How many s, p, d, f and g electrons does Th¹⁶⁺ have?

The thorium ion Th¹⁶⁺ has 74 electrons and a fixed nucleus, with H = Σᵢ(−½∇ᵢ² − 90/rᵢ) + W (continuum, nonrelativistic, atomic units), where W sums 1/rᵢⱼ over 2701 pairs. Let n count the electrons with orbital angular momentum l. Bound ⟨n⟩ in an exact ground state, of energy E.

Bounds are rounded outwards (lower ones down, upper ones up). The gap and percentages come from the printed numbers.

The Hartree–Fock determinant [Xe] 4f¹⁴ 5d⁶ ⁵D gives E ≤ −24281. So for any number t, a lower bound L on H + tn gives, in the ground state, t⟨n⟩ ≥ L − E ≥ L + 24281. Smearing the 74 electrons to Gaussians of width s lowers their repulsion, and their difference from a screening charge (charges q shaped like exp(−r²/a²)) has a positive Coulomb energy. Dropping that square gives Onsager's inequality W ≥ Σᵢu(rᵢ) − D, with u(r) = maxₛ[Σq erf(r/√(a² + s²))/r − 1/(√(2π)s)] and D = ΣΣqq′/√(π(a² + a′²)). That leaves independent electrons, whose lowest levels we add up. At t = 0, (q, a) = (3.4, 0.022), (13.7, 0.081), (32, 0.24), (24.6, 0.59) gives D ≤ 8526.91 (the unrounded sum of self-energies near 210, 924, 1702, 409 and cross terms near 626, 509, 160, 1953, 639, 1395). At a few radii, with one term for each Gaussian and the smeared electron's self-energy last, adding the terms as rounded:

r | best s | u(r) | screened charge 90 − ru
0.01 | 0.012 | 145 + 188 + 150 + 47 − 33 = 497 | 85.0
0.03 | 0.017 | 99 + 179 + 149 + 47 − 23 = 451 | 76.5
0.1 | 0.036 | 34.0 + 121.8 + 140.8 + 46.5 − 11.1 = 332.0 | 56.8
0.3 | 0.084 | 11.3 + 45.7 + 96.5 + 42.9 − 4.7 = 191.7 | 32.5
1 | 0.33 | 3.40 + 13.70 + 31.98 + 23.70 − 1.21 = 71.57 | 18.4

Lower bounds on the filled levels of −½∇² − 90/r + u are 1s² −3568.48, 2s² −631.13, 2p⁶ −612.47, 3s² −168.37, 3p⁶ −158.86, 3d¹⁰ −140.61, 4s² −51.38, 4p⁶ −46.92, 4d¹⁰ −38.48, 4f¹⁴ −26.78, 5s² −19.58, 5p⁶ −17.77, 5d⁶ −14.50, so E ≥ −16146.82 − 8526.91 ≥ −24674. That gap, 393 or 1.6% of the upper bound's size, gets divided by t, so t can't be small, while a large t distorts the atom.

The term tn shifts every level of one l by t, so t > 0 bounds the count from below and t < 0 from above. Each time the screening is refitted and the levels are refilled. An l that the determinant leaves empty is only lowered. The table has the best t tried from a round series, and, if that gives information, a smaller and a larger one.

l | t | L | count
s | 100 | −23990 | ≥ 2.9
s | 200 | −23467 | ≥ 4.0
s | 500 | −22267 | ≥ 4.0
s | −20 | −24950 | ≤ 33.5
s | −50 | −25664 | ≤ 27.7
s | −100 | −27539 | ≤ 32.6
p | 70 | −23578 | ≥ 10.0
p | 150 | −22618 | ≥ 11.0
p | 300 | −21661 | ≥ 8.7
p | −20 | −25250 | ≤ 48.5
p | −50 | −26401 | ≤ 42.4
p | −100 | −29006 | ≤ 47.3
d | 70 | −23638 | ≥ 9.1
d | 150 | −22850 | ≥ 9.5
d | 300 | −22759 | ≥ 5.0
d | −20 | −25297 | ≤ 50.8
d | −50 | −26591 | ≤ 46.2
d | −100 | −29245 | ≤ 49.7
f | 3000 | −24369 | ≥ −0.1 (no information)
f | −20 | −25147 | ≤ 43.3
f | −50 | −26108 | ≤ 36.6
f | −100 | −28350 | ≤ 40.7
g | −15 | −24742 | ≤ 30.8
g | −30 | −24983 | ≤ 23.4
g | −70 | −26242 | ≤ 28.1

With the s levels lowered by 50, (q, a) = (4.2, 0.025), (17.4, 0.095), (33.8, 0.3), (15.6, 2.8) gives D ≤ 6934.22 and, per electron, the lower bounds 1s² −3646.66, 2s² −708.81, 2p⁶ −639.93, 3s² −245.68, 3p⁶ −186.19, 3d¹⁰ −168.11, 4s² −124.48, 5s² −86.34, 6s² −70.62, 4p⁶ −70.06, 7s² −62.64, 4d¹⁰ −61.84, 8s² −58.19, 9s² −55.59, 10s² −54.04, 11s² −53.06, 12s² −52.41, 13s² −51.95, 14s² −51.61, 15s² −51.35, 16s² −51.16, 17s² −51.00, 4f² −50.87, so H + tn ≥ −18729.50 − 6934.22 ≥ −25664. Compared with t = 0, the filling has 2 more in 6s, 2 more in 7s, 2 more in 8s, 2 more in 9s, 2 more in 10s, 2 more in 11s, 2 more in 12s, 2 more in 13s, 2 more in 14s, 2 more in 15s, 2 more in 16s and 2 more in 17s, with 12 fewer in 4f, 6 fewer in 5p and 6 fewer in 5d. Hence the s count is ≤ (−25664 + 24281)/(−50) ≤ 27.7.

With the d levels raised by 150, (q, a) = (2.8, 0.02), (9.6, 0.066), (28.1, 0.2), (32.7, 0.64) gives D ≤ 7540.05 and, per electron, the lower bounds 1s² −3595.39, 2s² −656.09, 2p⁶ −638.05, 3s² −186.79, 3p⁶ −177.85, 4s² −62.78, 4p⁶ −58.45, 4f¹⁴ −39.13, 5s² −24.20, 5p⁶ −22.24, 5f¹⁴ −14.09, 6s² −11.75, 3d¹⁰ −11.09, so H + tn ≥ −15309.52 − 7540.05 ≥ −22850. Compared with t = 0, the filling has 14 more in 5f and 2 more in 6s, with 10 fewer in 4d and 6 fewer in 5d. Hence the d count is ≥ (−22850 + 24281)/150 ≥ 9.5.

With the f levels lowered by 50, (q, a) = (4.1, 0.025), (14.9, 0.092), (30, 0.25), (24, 0.85) gives D ≤ 7625.85 and, per electron, the lower bounds 1s² −3590.14, 2s² −649.38, 2p⁶ −631.04, 3s² −183.88, 3p⁶ −174.50, 3d¹⁰ −156.66, 4f¹⁴ −89.34, 5f¹⁴ −65.81, 4s² −63.39, 4p⁶ −58.98, 6f¹⁰ −58.23, so H + tn ≥ −18481.70 − 7625.85 ≥ −26108. Compared with t = 0, the filling has 14 more in 5f and 10 more in 6f, with 10 fewer in 4d, 2 fewer in 5s, 6 fewer in 5p and 6 fewer in 5d. Hence the f count is ≤ (−26108 + 24281)/(−50) ≤ 36.6.

Taking the best rows, and that each count lies between 0 and 74:

l | determinant | certified
s | 2 + 2 + 2 + 2 + 2 | 4.0 to 27.7
p | 6 + 6 + 6 + 6 | 11.0 to 42.4
d | 10 + 10 + 6 | 9.5 to 46.2
f | 14 | 0.0 to 36.6
g | 0 | 0.0 to 23.4

The lower bounds account for 24.5 of the 74 electrons, or 33%. The table shows a positive mean count for s, p and d, and leaves that open for f and g.